Proving the ground-state spin of the complete graph on 6 sites as a hopping varies

The six sites have one orbital each, and the 15 bonds are 1–2–3–4–5–6, 1–3, 1–4, 1–5, 1–6, 2–4, 2–5, 2–6, 3–5, 3–6 and 4–6. The Hamiltonian is H = −t Σ hᵢⱼ + U Σ nᵢ↑nᵢ↓ + V Σ (nᵢ − 1)(nⱼ − 1), where hᵢⱼ = Σσ (c†ᵢσ cⱼσ + h.c.) hops along a bond. Here t = −1, U = 8 and V = 3 on the bonds, so energies are in units of |t|.

Let H(λ) be this Hamiltonian with the hopping on 2–3 multiplied by λ. E(S) is the finite model's lowest energy with five electrons and total spin S. Which spin is lowest at each point of 0.2 ≤ λ ≤ 2.4?

Lower bounds are rounded down (after a tiny safety margin that can shift even round values), intervals where the spin is proved are rounded inwards, and those that contain a crossing outwards. Percentages come from the printed intervals.

Values on a grid prove nothing in between, but each E is a minimum of functions linear in λ, and so is concave. It therefore lies above the chord through any two lower bounds, between their points, and below the straight line ⟨H(λ)⟩ of any one trial state, whose slope is that state's hopping energy on the scaled bonds per unit λ. The lower bounds below come from verified Cholesky factorizations (the numbers of multiplets are 84 for S = 3/2 and six for S = 5/2; 0.4 s in all), and the lines from the lowest state at each point, rounded upwards.

λ | E(3/2) ≥ | line above E(3/2) | E(5/2) ≥ | line above E(5/2) | other spins ≥
0.2 | −4.8760 | −5.0529 + 0.8849λ | −4.7560 | −4.7003 − 0.2781λ | −4.3546
0.307 | −4.7859 | −5.0302 + 0.796λ | −4.7861 | −4.6985 − 0.285λ | −4.2652
0.35 | −4.7526 | −5.0172 + 0.7564λ | −4.7984 | −4.6976 − 0.2878λ | −4.2319
1 | −4.5250 | −4.1765 − 0.3483λ | −5.0001 | −4.6666 − 0.3333λ | −4.0001
1.8 | −5.1471 | −2.8421 − 1.2805λ | −5.2914 | −4.5781 − 0.3962λ | −4.6486
1.95 | −5.3485 | −2.6193 − 1.3995λ | −5.3518 | −4.5546 − 0.4087λ | −4.8542
2.4 | −6.0362 | −2.1197 − 1.6318λ | −5.5443 | −4.4708 − 0.4472λ | −5.5487

The lines above E(5/2) from λ = 1 and 1.8 meet at λ ≈ 1.407, at a height of −5.1356. The nearest rival chord, under E(3/2), is at −4.8415 there and clears both ends too, so S = 5/2 on that whole interval. Between λ = 2.4 and 1.95, the chord under E(5/2) minus the line −2.1197 − 1.6318λ above E(3/2) goes from 0.49172 to −0.05009, which gives S = 3/2 from 2.4 down to 1.992. The points were chosen one at a time, each near the middle of a long stretch that was still open. Using every interval's chords and the lines from its two ends, they decide this much:

point added | proved | share of the range left open
0.2 and 2.4 | S = 3/2 on (0.2, 0.29) and (2.02, 2.4) | 79%
1 | S = 3/2 on (0.2, 0.3) and (2.01, 2.4); S = 5/2 on (0.37, 1.63) | 20%
1.8 | S = 3/2 on (0.2, 0.3) and (1.97, 2.4); S = 5/2 on (0.37, 1.93) | 5.0%
0.35 | S = 3/2 on (0.2, 0.305) and (1.969, 2.4); S = 5/2 on (0.309, 1.932) | 1.9%
1.95 | S = 3/2 on (0.2, 0.3057) and (1.9536, 2.4); S = 5/2 on (0.3089, 1.9527) | 0.19%
0.307 | S = 3/2 on (0.2, 0.3067) and (1.9536, 2.4); S = 5/2 on (0.307, 1.9527) | 0.055%

The quartet and the sextet cross somewhere in 0.3067 ≤ λ ≤ 0.3070. At λ = 0.307 their lines' slopes are 0.796 and −0.285, so raising λ favours the sextet. The sextet and the quartet cross somewhere in 1.9527 ≤ λ ≤ 1.9536. At λ = 1.95 their lines' slopes are −0.4087 and −1.3995, so raising λ favours the quartet.